Three lower bounds compared for a cosh-type well in four-dimensional hyperbolic space

(a) A particle in four-dimensional hyperbolic space of curvature −1 has H = −∇² + V with V = (1/4) cosh²r − 4 sech²r (ħ²/2m = 1), where r is the distance from a fixed point. E₀ is its lowest energy. Bound E₀ by a solvable potential, by a factorization and by Temple's inequality.
(b) As in (a), with V = 9 cosh²r − 4 sech²r.

Bounds are rounded outwards (lower ones down, upper ones up), and energy variances are rounded up. Gaps, percentages and ratios of misses come from the rounded numbers as printed.

(a) The ground state has no node, so work among radial states. Here ∇²ψ = ψ″ + 3ψ′ coth r, with weight sinh³r. Put y = sech²r ∈ (0, 1], so that y′ = −2y tanh r, tanh²r = 1 − y and V = 1/(4y) − 4y.

The Pöschl–Teller potential V₀ = −6y has levels eₙ = 9/4 − (1/2 − 2n)² for n < 1/4, and a continuum from 9/4. Since
  y(V − V₀ − 7/5) = 1/4 − 7y/5 + 2y² = 2(y − 7/20)² + 1/200 ≥ 0
min–max gives E₀ ≥ 2 + 7/5 = 17/5.

For real W(r), integrating ‖ψ′ + Wψ‖² by parts gives H = A†A + U, with A = d/dr + W and U = V + div W − W², where div W = W′ + 3W coth r. As A†A ≥ 0, E₀ ≥ inf U, and a number lies under U if the difference can be written with no negative term. With W = (a + by + ky²) tanh r, U = 1/(4y) + 3a − a² + (a² − 2ab + a + b − 4)y + (2ab − 2ak − b² + 3b − k)y² + (2ak + b² − 2bk + 5k)y³ + (2bk − k²)y⁴ + k²y⁵, and inf U is largest near a = 2.98, b = −2.63 and k = 2.05. For W = (3 − 11y/4 + 5y²/2) tanh r,
  div W = 9 + y/4 − 43y²/4 + 25y³/2 and W² = 9 − 51y/2 + 625y²/16 − 581y³/16 + 20y⁴ − 25y⁵/4
  U = 1/(4y) + 87y/4 − 797y²/16 + 781y³/16 − 20y⁴ + 25y⁵/4
  y(U − 63/16) = 1/4 − 63y/16 + 87y²/4 − 797y³/16 + 781y⁴/16 − 20y⁵ + 25y⁶/4 = (y − 1/6)²[(y − 7/12)²[(25/4)(y − 17/20)² + 4501/288] + 8(y − 1/2)² + 479/60416 + 7y/288] + (9/1888)(y − 145/162)² ≥ 0
so E₀ ≥ 63/16 > 3.93.

Let E₁ be the next level in this sector. The Pöschl–Teller potential V₀ = −20y has levels eₙ = 9/4 − (5/2 − 2n)² for n < 5/4, and a continuum from 9/4. Since
  y(V − V₀ − 4) = 1/4 − 4y + 16y² = 16(y − 1/8)² ≥ 0
min–max gives E₁ ≥ 2 + 4 = 6. If E₁ ≥ ρ, then (H − E₀)(H − ρ) ≥ 0, so a state of mean energy η < ρ and variance σ² gives Temple's bounds η − σ²/(ρ − η) ≤ E₀ ≤ η.

For ψ = φ = (sech r)^(15/4), (H + 45/16)ψ = (1/(4y) + 221y/16)φ. Averaging over the normalized φ², ⟨yⁿ⁺¹⟩/⟨yⁿ⟩ = (4n + 9)/(4n + 17), so ⟨1/y²⟩ = 117/5, ⟨1/y⟩ = 13/5, ⟨y⟩ = 9/17 and ⟨y²⟩ = 39/119. Then
  (ψ, (H + 45/16)ψ) = ⟨1/(4y) + 221y/16⟩ = 13/20 + 117/16 = 637/80
  ‖(H + 45/16)ψ‖² = ⟨1/(16y²) + 221/32 + 48841y²/256⟩ = 117/80 + 221/32 + 112047/1792 = 635219/8960
so η = −45/16 + 637/80 = 103/20 and σ² = 635219/8960 − (637/80)² < 7.5. Thus E₀ ≥ 103/20 − 7.5/(6 − 103/20) = −1249/340 > −3.68.

So 3.93 ≤ E₀ ≤ 5.15, a gap of 15% of the zero-point energy (8.01). Numerically (uncertified) E₀ ≈ 4.256. On the same scale the lower bounds 3.40, 3.93 and −3.68 miss it by 11%, 4.1% and 99%, and the upper by 11%. Here the factorization comes 0.856/0.326 ≈ 2.6 times closer than the solvable potential.

(b) Put y = sech²r ∈ (0, 1], so that y′ = −2y tanh r, tanh²r = 1 − y and V = 9/y − 4y.

The Pöschl–Teller potential V₀ = −30y has levels eₙ = 9/4 − (7/2 − 2n)² for n < 7/4, and a continuum from 9/4. Since
  y(V − V₀ − 61/2) = 9 − 61y/2 + 26y² = 26(y − 61/104)² + 23/416 ≥ 0
min–max gives E₀ ≥ −10 + 61/2 = 41/2.

With W = (a + by) tanh r, U = 9/y + 3a − a² + (a² − 2ab + a + b − 4)y + (2ab − b² + 3b)y² + b²y³, and inf U is largest near a = 6.39 and b = −2.24. For W = (31/5 − 2y) tanh r,
  div W = 93/5 + 21y/5 − 6y² and W² = 961/25 − 1581y/25 + 144y²/5 − 4y³
  U = 9/y − 496/25 + 1586y/25 − 174y²/5 + 4y³
  y(U − 43/2) = 9 − 2067y/50 + 1586y²/25 − 174y³/5 + 4y⁴ = (y − 11/20)²[(1 − y)(132/5 − 4y) + 39/100] + 2(y − 107/160)² + 503/320000 ≥ 0
so E₀ ≥ 43/2 = 21.5.

The Pöschl–Teller potential V₀ = −56y has levels eₙ = 9/4 − (11/2 − 2n)² for n < 11/4, and a continuum from 9/4. Since
  y(V − V₀ − 216/5) = 9 − 216y/5 + 52y² = 52(y − 27/65)² + 9/325 ≥ 0
min–max gives E₁ ≥ −10 + 216/5 = 166/5.

For ψ = φ = sech⁶r, (H + 18)ψ = (9/y + 38y)φ. Averaging over the normalized φ², ⟨yⁿ⁺¹⟩/⟨yⁿ⟩ = (2n + 9)/(2n + 13), so ⟨1/y²⟩ = 99/35, ⟨1/y⟩ = 11/7, ⟨y⟩ = 9/13 and ⟨y²⟩ = 33/65. Then
  (ψ, (H + 18)ψ) = ⟨9/y + 38y⟩ = 99/7 + 342/13 = 3681/91
  ‖(H + 18)ψ‖² = ⟨81/y² + 684 + 1444y²⟩ = 8019/35 + 684 + 47652/65 = 749031/455
so η = −18 + 3681/91 = 2043/91 and σ² = 749031/455 − (3681/91)² < 9.98. Thus E₀ ≥ 2043/91 − 9.98/(166/5 − 2043/91) > 21.52.

So 21.52 ≤ E₀ ≤ 22.46, a gap of 5.5% of the zero-point energy (17.1). Numerically (uncertified) E₀ ≈ 22.145. On the same scale the lower bounds 20.50, 21.50 and 21.52 miss it by 9.6%, 3.8% and 3.7%, and the upper by 1.8%.